Quantum Max Cut on a triakis tetrahedron

On 8 qubits, hᵢⱼ = (1 − SWAPᵢⱼ)/2 projects on a singlet. Bound the top eigenvalue λ of Σ hᵢⱼ over the 18 edges 1–2, 1–4, 1–7, 2–3, 2–4, 2–6, 2–7, 2–8, 3–4, 3–6, 4–5, 4–6, 4–7, 5–6, 5–7, 6–7, 6–8, 7–8.

Bounds are rounded outwards (lower ones down, upper ones up). Percentages come from the printed bounds, and the share of λ that the matching achieves is rounded down.

Any state's score bounds λ from below. A maximum cut, {1,3,5,7,8} | {2,4,6}, misses 1–7, 2–4, 2–6, 4–6, 5–7, 7–8, and scores 12/2 as a product state. Singlets on the matching 1–7, 2–8, 3–6, 4–5 leave 1/4 on the other edges, and score 4 + 14/4 = 7.5.

From above, a star of d edges has Σh ≤ (d+1)/2, so the positive parts of 2⟨h⟩ − 1 form a fractional matching. Its dual, yᵢ + yⱼ ≥ 1 with y = 1/2 on every vertex, gives λ ≤ (18 + 4)/2 = 11.

Squares of Hermitian operators are nonnegative, and expand by h² = h and {hᵢⱼ, hᵢₖ} = (hᵢⱼ + hᵢₖ − hⱼₖ)/2. Images are under the 24 symmetries generated by (3 8)(4 7), (2 4)(5 8) and (1 3)(6 7).
  (7 − 4(h₁₂ + h₁₄ + h₁₇))² = 49 − 24(h₁₂ + h₁₄ + h₁₇) − 8(h₂₄ + h₂₇ + h₄₇), weight 2, 4 images
  (8 − 3(h₁₂ + h₂₃ + h₂₄ + h₂₆ + h₂₇ + h₂₈))² ≤ 64 − 16.5(h₁₂ + h₂₃ + h₂₄ + h₂₆ + h₂₇ + h₂₈) − 4.5(h₁₄ + h₁₇ + h₃₄ + h₃₆ + h₄₆ + h₄₇ + h₆₇ + h₆₈ + h₇₈) (non-edges dropped), weight 1, 4 images
The weighted sum is ≥ 0, with constant 4×2×49 + 4×64 = 648. Dropping non-edges, each coefficient of −h should reach 74:
  12 edges like 1–2: 2×24 + 16.5 + 2×4.5 = 73.5, short by 0.5 each
  2–4, 2–6, 2–7, 4–6, 4–7, 6–7: 2×2×8 + 2×16.5 + 2×4.5 = 74
Since h ≤ 1, λ ≤ (648 + 6)/74 < 8.8379.

Diagonalization certifies 8.19869 ≤ λ ≤ 8.19870. Measured from the lower end, the stars are 34% off and these squares 7.8%. At level k of a hierarchy, a semidefinite program finds the best sum of squares of degree-k polynomials in Paulis or swaps:
  Pauli level 1 (4 moments): λ ≤ 9.7501, 19% off
  swap level 1 (20 moments): λ ≤ 8.2704, 0.87% off
  Pauli level 2 (20 moments): λ ≤ 8.2274, 0.35% off
  swap level 1 plus products of two edges (50 moments, 0.1 s): λ ≤ 8.19870, <0.001% off

Uncertified ⟨h⟩ at swap level 1 (in brackets, the top eigenstate), for one edge of each symmetry class: 0.59 (0.62) on 1–2, 0.19 (0.14) on 2–4. The relaxation puts 7.527 on the 21 pairs within {1…7}, where a total spin ≥ 1/2 allows (7 − 1)(7 + 3)/8 = 7.5. That constraint with its symmetry images gives 8.2501, closing 28% of the gap.

Total spin 4 scores 0. For each lower total spin S, the top eigenvalue, and its bound from swap level 1 with ⟨hS²⟩ = S(S+1)⟨h⟩ imposed:
  S = 3, irrep [7,1], dimension 8 − 1 = 7: x/2 ≈ 3.618, where x² − 10x + 20 = 0; bound 3.642
  S = 2, irrep [6,2], dimension 28 − 8 = 20: x/2 ≈ 6.240, where x³ − 26x² + 212x − 540 = 0; bound 6.294
  S = 1, irrep [5,3], dimension 56 − 28 = 28: 7.671; bound 7.843
  S = 0, irrep [4,4], dimension 70 − 56 = 14: x/2 ≈ 8.199, where x³ − 38x² + 464x − 1800 = 0; bound 8.251
Only S = 0 has a bound reaching λ.

By the printed squares alone, the matching achieves 7.5/8.8379 ≥ 84.8% of λ.